The third S° level of three bosons on a centre of charge 6, by projecting the repulsion

Three identical spinless bosons of unit mass and charge −1 move around a fixed charge Z = 6. In the continuum and in atomic units, H = Σᵢ(pᵢ²/2 − 6/rᵢ) + Σᵢ<ⱼ 1/rᵢⱼ. The sector S° has L = 0 and odd parity, with multiplets at E₁ ≤ E₂ ≤ …. Enclose E₃.

Bounds and ranges are rounded outwards (lower ends down, upper ends up), with the blocks' levels rounded down. The shares kept and each step's gap come from the printed numbers.

Without repulsion the orbitals lie at −18/n², and S° begins with 2p3p4p and 2p3d4d at −7.625; 2p3p5p and 2p3d5d at −7.22. So E₃ ≥ −7.22. As Z → ∞ the third level becomes 96.5% 2p3p5p and 3.5% 2p3d5d. The hydrogenic Slater integrals of 2p3p5p, in units of Z, are F⁰ = 36697/390625, F² = 2022/78125, G⁰ = 96768/9765625, G² = 110592/9765625 for 2p3p; F⁰ = 0.03648, F² = 0.004795, G⁰ = 0.001446, G² = 0.001906 for 2p5p; F⁰ = 0.03256, F² = 0.007868, G⁰ = 0.001575, G² = 0.002081 for 3p5p.

For a projector P on pair functions, Cauchy–Schwarz gives 1/r₁₂ ≥ P(P r₁₂ P)⁻¹P (Bazley). With a single function this replaces ⟨1/r₁₂⟩ by 1/⟨r₁₂⟩. At Z = 6 the three pairs of 2p3p5p S° are:
pair | number | ⟨1/r₁₂⟩ | ⟨r₁₂⟩ | share kept
2p3p Pᵉ | 1 | F⁰ − F²/5 − G⁰ + G²/5 = 0.4867 | 2.298 | 89%
2p5p Pᵉ | 1 | F⁰ − F²/5 − G⁰ + G²/5 = 0.2067 | 6.159 | 79%
3p5p Pᵉ | 1 | F⁰ − F²/5 − G⁰ + G²/5 = 0.1790 | 6.494 | 86%
Summed over pairs, that keeps 0.752 of a repulsion of 0.872. With 2p3d5d mixed in, the first-order repulsion is 0.14470Z = 0.868.

Let P cover all pairs from 2p–5p, 3d–5d, so that a boson outside this set feels no repulsion. Lower all omitted orbitals of each l to the first of them, written for instance ≥4f (Fox). This comparison Hamiltonian splits into blocks. The inner block, with all three in the set, has 16 states, starting at −6.69076, −6.56735 and −6.41395. The others have infinitely degenerate levels. Here are the lowest few, one for each symmetry of the core, which is named by its largest component:
2p + ≥4f, ≥4f: −4.50000 − 18/16 − 18/16 ≥ −6.75000
2p3p Pᵉ + ≥6p: −6.04989 − 18/36 ≥ −6.54989
2p3d D° + ≥6d: −5.98767 − 18/36 ≥ −6.48767
3d4d Fᵉ + ≥4f: −2.87097 − 18/16 ≥ −3.99597
The first undercuts −6.41395, so E₃ ≥ −6.75000.

Next we add hydrogenic shells or compact orbitals r^(l+j) exp(−3.6r), j = 0, 1, …, whose one-boson levels are also replaced by lower bounds. Compact (1,1) means one s and one p in all. At each step E₃ lies above the lesser of the two block columns, and below full CI in the same orbitals, all verified in interval arithmetic. Gaps are relative to 0.80796, the best CI energy's rise above −7.22, and times leave out the integrals and the other moves.
step | added | states | inner block's third level | lowest other block | CI | gap | seconds | other moves tried, and their gaps
1 | 2p–5p, 3d–5d | 16 | −6.41395 | 2p + ≥4f, ≥4f at −6.75000 | −6.31098 | 54% | 0.05 | –
2 | 6p–7p, 6d, 4f | 62 | −6.43196 | D° + ≥7d at −6.35115 | −6.40683 | 3.1% | 0.03 | –
3 | compact (1,1) | 83 | −6.42543 | D° + ≥7d at −6.35026 | −6.40810 | 2.1% | 0.03 | 8p, 7d: 2.9%
4 | compact (2,2,1) | 146 | −6.41599 | D° + ≥7d at −6.34287 | −6.41044 | 0.69% | 0.04 | 8p, 7d: 2.0%
5 | compact (3,3,2,1) | 258 | −6.41385 | D° + ≥7d at −6.33527 | −6.41138 | 0.31% | 0.08 | 8p, 7d: 0.61%; 5f: 0.67%
6 | compact (5,4,3,2) | 424 | −6.41281 | D° + ≥7d at −6.33435 | −6.41177 | 0.13% | 0.09 | 8p, 7d: 0.26%; 5f: 0.29%
7 | compact (7,6,5,4,3) | 1148 | −6.41230 | D° + ≥7d at −6.33322 | −6.41201 | 0.036% | 0.2 | 8p, 7d: 0.11%; 5f: 0.12%
8 | 8p, 7d | 1440 | −6.41228 | Pᵉ + ≥9p at −6.25503 | −6.41203 | 0.031% | 0.2 | 5f: 0.031%
9 | 5f | 1593 | −6.41225 | Pᵉ + ≥9p at −6.25503 | −6.41203 | 0.027% | 0.3 | 9p, 8d: 0.030%
10 | 9p, 8d | 1952 | −6.41225 | Pᵉ + ≥10p at −6.21280 | −6.41204 | 0.026% | 0.3 | –
11 | 10p, 9d | 2365 | −6.41224 | Pᵉ + ≥11p at −6.18157 | −6.41204 | 0.025% | 0.4 | –
Step 2 moves the limiting block's ≥4f to ≥5f for two bosons, worth 18(1/16 − 1/25 + 1/16 − 1/25) = 0.810, and the bound, now set by the inner block, gains 0.31804. Thus −6.41224 ≤ E₃ ≤ −6.41204, from step 11.

These diagnostics are uncertified, and use unrounded values. The last CI state's repulsion of 0.747 comes mainly from the pair symmetries below. The fourth column is the share that the projection misses in each step's own CI state. The last is how far the third inner level, whichever state that then is, falls if this symmetry's repulsion is dropped.
symmetry | pairs | repulsion | missed at steps 1–11 | fall
Pᵉ | 2.92 | 0.722 | 11%, 3.0%, 1.6%, 0.31%, 0.17%, 0.065%, 0.022%, 0.021%, 0.018%, 0.018%, 0.018% | 0.588
D° | 0.08 | 0.0244 | 11%, 3.3%, 3.1%, 1.6%, 0.42%, 0.30%, 0.087%, 0.087%, 0.048%, 0.048%, 0.048% | 0.451
In all 1.4×10⁻⁴ is missed, 92% of it in Pᵉ pairs, against a last gap of 0.00020. Traces aside, the CI state (in brackets, the inner block's) has 2.924 (2.925) p and 0.076 (0.075) d bosons, and in unscreened orbitals it includes 57% (57%) 2p3p5p, 30% (30%) 2p3p6p, 7.3% (7.3%) 2p3p4p and 2.8% (2.8%) 2p3d5d.

Only a core of unnatural parity couples with a free boson to S°. The S° continuum starts at the lowest Pᵉ level of two bosons, which a separate calculation puts in [−6.03271, −6.03270]. So E₃ is bound by 0.37933 to 0.37954. Step 11's other eigenvalues put E₁ in [−6.66405, −6.66385] and E₂ in [−6.53018, −6.52899]. With the inner block's next level in place of its third, the lower bound on E₄ first clears −6.41204 at step 2, with −6.35115, and reaches −6.31632 at step 11, which proves E₄ − E₃ ≥ 0.09572.

Beyond first order, Δ = E₃ + (361/1800)Z² − 0.14470Z lies in [−0.06044, −0.06024]. Projection and CI at other charges give:
Z = 4 (2p–9p, 3d–8d, 4f–5f + 25 compact): E₃ in [−2.68906, −2.68877], Δ in [−0.05898, −0.05868]
Z = 10 (2p–9p, 3d–9d, 4f–5f + 25 compact): E₃ in [−18.66882, −18.66837], Δ in [−0.06027, −0.05981]